Bound states of a waveguide link with two leads

· · · · · A B C ·
· · · · · D · · ·
· · E F G H · · ·
↑ · · · · I J K L
M N O P Q R · · ·
↓ · S · · T U · ·
· · · · · V · · ·

The lettered columns are 3, 3, 2, 2, 3, 2, 3, 2 and 2 wide, and the rows, from the top, 3, 2, 2, 2, 3, 2 and 3 high. Each arrow continues its row or column to infinity. With hard walls, bound the eigenvalues λₙ of −∇² below the continuum.

Bounds are rounded outwards (lower ones down, upper ones up). Gaps and binding energies come from the printed numbers.

The leads are 3 wide, so the continuum's edge is π²/9 = 1.096623. Hersch's method gives each shared border its own number p, and adds p∫ψ² over that border to the energy on one side and −p∫ψ² on the other, which changes nothing in total. Each piece then separates into intervals with these Robin coefficients at their ends (∞ at walls), and λ₁ is at least the lowest piece's level. The table gives each interval's two coefficients and its ground state, with rounded constants and coordinates measured within the piece, and adds up the exact levels, each rounded down.

piece | x ends: ground state | y ends: ground state | level ≥
A | (∞, 0.54): sin(1.03x) | (−0.55, ∞): sinh(0.497(3−y)) | 1.055 − 0.247 = 0.808
B | (−0.54, 0.68): sinh(0.535(3−x) + 1.1) | (∞, ∞): sin(πy/3) | −0.287 + 1.096 = 0.809
C | (−0.68, ∞): sinh(0.539(2−x)) | (∞, ∞): sin(πy/3) | −0.291 + 1.096 = 0.805
D | (∞, ∞): sin(πx/2) | (−1.28, 0.55): cosh(1.29(2−y) + 0.46) | 2.467 − 1.654 = 0.813
E | (∞, −1.3): sinh(1.28x) | (∞, ∞): sin(πy/2) | −1.651 + 2.467 = 0.816
F | (1.3, −1.28): sinh(1.28x + 2.4) | (∞, ∞): sin(πy/2) | −1.639 + 2.467 = 0.828
G | (1.28, −1.28): exp(1.28x) | (∞, ∞): sin(πy/2) | −1.639 + 2.467 = 0.828
H | (1.28, ∞): sin(1.20(2−x)) | (−0.8, 1.28): sinh(0.783(2−y) + 0.71) | 1.428 − 0.614 = 0.814
I | (∞, 1.28): sin(1.20x) | (−0.79, 0.8): sinh(0.790(2−y) + 2.5) | 1.428 − 0.624 = 0.804
J | (−1.28, 1.28): exp(−1.28x) | (∞, ∞): sin(πy/2) | −1.639 + 2.467 = 0.828
K | (−1.28, 1.3): sinh(1.28(2−x) + 2.4) | (∞, ∞): sin(πy/2) | −1.639 + 2.467 = 0.828
L | (−1.3, ∞): sinh(1.28(2−x)) | (∞, ∞): sin(πy/2) | −1.651 + 2.467 = 0.816
M | (∞, 0.51): sin(0.727x) | (0.53, 0.53): cos(0.526y − 0.79) | 0.529 + 0.276 = 0.805
N | (−0.51, 0.16): cosh(0.533(3−x) + 0.31) | (∞, ∞): sin(πy/3) | −0.285 + 1.096 = 0.811
O | (−0.16, 0.53): sin(0.283(2−x) + 0.49) | (1.3, ∞): sin(0.854(3−y)) | 0.080 + 0.728 = 0.808
P | (−0.53, 0.51): cosh(0.533(2−x) + 1.9) | (∞, ∞): sin(πy/3) | −0.284 + 1.096 = 0.812
Q | (−0.51, 0.17): cosh(0.532(3−x) + 0.33) | (∞, ∞): sin(πy/3) | −0.284 + 1.096 = 0.812
R | (−0.17, ∞): sin(0.659(2−x)) | (0.8, 0.79): cos(0.611y − 0.92) | 0.434 + 0.372 = 0.806
S | (∞, ∞): sin(πx/2) | (∞, −1.3): sinh(1.28y) | 2.467 − 1.651 = 0.816
T | (∞, 1.29): sin(1.20x) | (1.29, −0.8): sinh(0.783y + 0.70) | 1.432 − 0.614 = 0.818
U | (−1.29, ∞): sinh(1.29(3−x)) | (∞, ∞): sin(πy/2) | −1.662 + 2.467 = 0.805
V | (∞, ∞): sin(πx/2) | (∞, −1.29): sinh(1.29y) | 2.467 − 1.662 = 0.805

The leads at M, with p = −0.53, have π²/9 − 0.53² ≥ 0.815. So λ₁ ≥ 0.804.

Cutting off a lead 1.5 widths down with a Robin wall of coefficient κ leaves a tail that costs at least its threshold minus κ². So λₙ is at least the smaller of that and the cut region's n-th level, which finite elements bound by Lehmann–Goerisch. The same functions, with tails that decay at the rate κ, give upper bounds. Binding is the edge minus the upper bound.

n | κ | lower | upper | binding/edge | gap/binding
1 | 0.4669 | 0.878546 | 0.878569 | 19.9% | 0.011%
2 | 0.1612 | 1.07057 | 1.07061 | 2.37% | 0.15%

Neumann cuts at the arrows' tails leave level 3 at or above 1.229, so exactly two levels lie below the edge. The maps give the trial probabilities in percent (uncertified), with the sign of ψ, or ± where both signs matter.

n = 1, with 21% in the leads:
 ·  ·  ·  ·  · <1 <1 <1  ·
 ·  ·  ·  ·  · <1  ·  ·  ·
 ·  · <1 <1 <1 <1  ·  ·  ·
 ·  ·  ·  ·  · <1 <1 <1 <1
58 18  2  1 <1 <1  ·  ·  ·
 ·  · <1  ·  · <1 <1  ·  ·
 ·  ·  ·  ·  · <1  ·  ·  ·

n = 2, with 6% in the leads:
  ·   ·   ·   ·   ·  <1  <1  <1   ·
  ·   ·   ·   ·   ·  <1   ·   ·   ·
  ·   ·  <1  <1  <1  <1   ·   ·   ·
  ·   ·   ·   ·   ·  <1  <1  <1  <1
 −3 +11 +36 +24 +16  +3   ·   ·   ·
  ·   ·  +1   ·   ·  <1  <1   ·   ·
  ·   ·   ·   ·   ·  <1   ·   ·   ·